Temple's bound with a proved gap for a 12-site piece of the triangular lattice in the Hubbard model

The sites, with one orbital each, lie on a triangular grid:

 1   2   3   4   5
   6   7   8   9
            10  11  12

The 20 nearest-neighbour bonds are 1–2–3–4–5, 6–7–…–12, 1–6, 2–6, 2–7, 3–7, 3–8, 4–8, 4–9, 5–9, 8–10 and 9–11. The Hamiltonian is H = −t Σ hᵢⱼ + Σ εᵢnᵢ + U Σ nᵢ↑nᵢ↓, where hᵢⱼ = Σσ (c†ᵢσ cⱼσ + h.c.) hops along a bond. Here t = 1 and U = 3, so energies are in units of t. The site energy εᵢ is −2 on site 8, and 0 elsewhere.

With five electrons and total spin 1/2, this finite lattice model has 8,580 multiplets, with energies E₀ ≤ E₁ ≤ …. We bound E₀ from both sides, using only products of the Hamiltonian with vectors.

Bounds are rounded outwards: lower ones (including Temple's ρ) down, and upper ones (the mean energies) up. Differences and percentages come from the printed numbers.

Temple's inequality says that a state with mean energy m and variance σ² gives E₀ ≥ m − σ²/(ρ − m), provided that m < ρ ≤ E₁. It follows from ⟨(H − E₀)(H − ρ)⟩ ≥ 0. A Ritz value for E₁ is an upper bound, so it can't serve as ρ. But the repulsion is positive, so no level Eⱼ falls as U grows, and at U = 0 all are known. The one-electron levels are −4.4163, −2.7714, −1.6070, −1.1309, −0.4465, 0.2334, 0.3730, 1.0837, 1.3474, 1.5502, 1.8291 and 1.9553. Listing their occupations from the lowest up, the free doublets begin:

level | occupations | energy
E₀ | 221 | −15.9824
E₁ | 2201 | −15.5063
E₂ | 22001 | −14.8219
E₃ | 212 | −14.8180
E₄–E₅ | 2111 | −14.3419

The free E₁ gives ρ = −15.507, but at U = 3 the best trial state has m = −14.609725, which is above it. So start from E₄ ≥ −14.342 and raise U in steps, with the start and the steps planned from the numerical low spectrum up to the final U. Eⱼ ≥ x means that at most j levels lie below x, so finding i of them in a window under x leaves at most j − i below the window, there and at all larger U. Residuals verify each value to 10⁻⁴ (0.1 s in all, without the planning).

U | known | eigenvalues found below that | conclusion
0.75 | E₄ ≥ −14.342 | −14.3577, −14.4220 | E₂ ≥ −14.423
2.1 | E₂ ≥ −14.423 | −14.4468 | E₁ ≥ −14.447

So ρ = −14.447 is valid at U = 3, whereas such a chain from E₂ is estimated to end near −14.85. The trial states are Lanczos vectors grown from the free ground doublet, which has Σ⟨nᵢ↑nᵢ↓⟩ = 0.0242 + 0.0872 + 0.0321 + 0.0193 + 0.0027 + 0.0573 + 0.0502 + 0.2344 + 0.0629 + 0.0252 + 0.0282 + 0.0010 = 0.6247, and so m ≈ −15.9824 + 3×0.6247. The tridiagonal matrix begins with −14.11, −5.51, −3.27, −1.40, −2.92 on its diagonal and 1.92, 3.22, 6.33, 6.13 beside it. Lehmann's bound is Temple's for the vector of the same Krylov space that makes it highest. Widths are shares of the 0.502 that m gains in all.

Lanczos steps | m ≥ E₀ | σ² | ρ − m | Temple | width | Lehmann | width
0 | −14.108 | 3.67 | −0.339 | no bound | – | no bound | –
1 | −14.5156 | 0.449 | 0.0686 | −21.1 | 1312% | −20.7 | 1232%
2 | −14.5594 | 0.1706 | 0.1124 | −16.08 | 303% | −15.67 | 221%
3 | −14.577 | 0.0737 | 0.130 | −15.15 | 114% | −14.94 | 72%
4 | −14.58737 | 0.04809 | 0.14037 | −14.93 | 68% | −14.76 | 34%
6 | −14.598 | 0.0269 | 0.151 | −14.78 | 36% | −14.658 | 12%
8 | −14.6057 | 0.0145 | 0.1587 | −14.698 | 18% | −14.632 | 5.2%
10 | −14.608 | 0.00532 | 0.161 | −14.642 | 6.8% | −14.619 | 2.2%
12 | −14.60944 | 0.00159 | 0.16244 | −14.6193 | 2.0% | −14.6134 | 0.79%
15 | −14.60969 | 0.000124 | 0.16269 | −14.61046 | 0.15% | −14.61010 | 0.082%
20 | −14.609725 | 0.0000033 | 0.162725 | −14.609746 | 0.0042% | −14.609737 | 0.0024%

Taking E₀ ≈ −14.609725, after six steps the upper bound is off by 0.012 and Temple's by 0.17. The inequality allows the admixed states to sit at ρ, 0.163 above E₀, while their typical excitation energy σ²/(m − E₀) is 0.0269/0.012 ≈ 2.2. The numerical E₁ ≈ −14.112 in place of ρ would narrow Temple's last bracket by a factor of 3.06. Temple's last bound is −14.609746, and Lehmann's best gives −14.609737 ≤ E₀ ≤ −14.609725. This doublet is nondegenerate, with the next at least 0.162725 higher.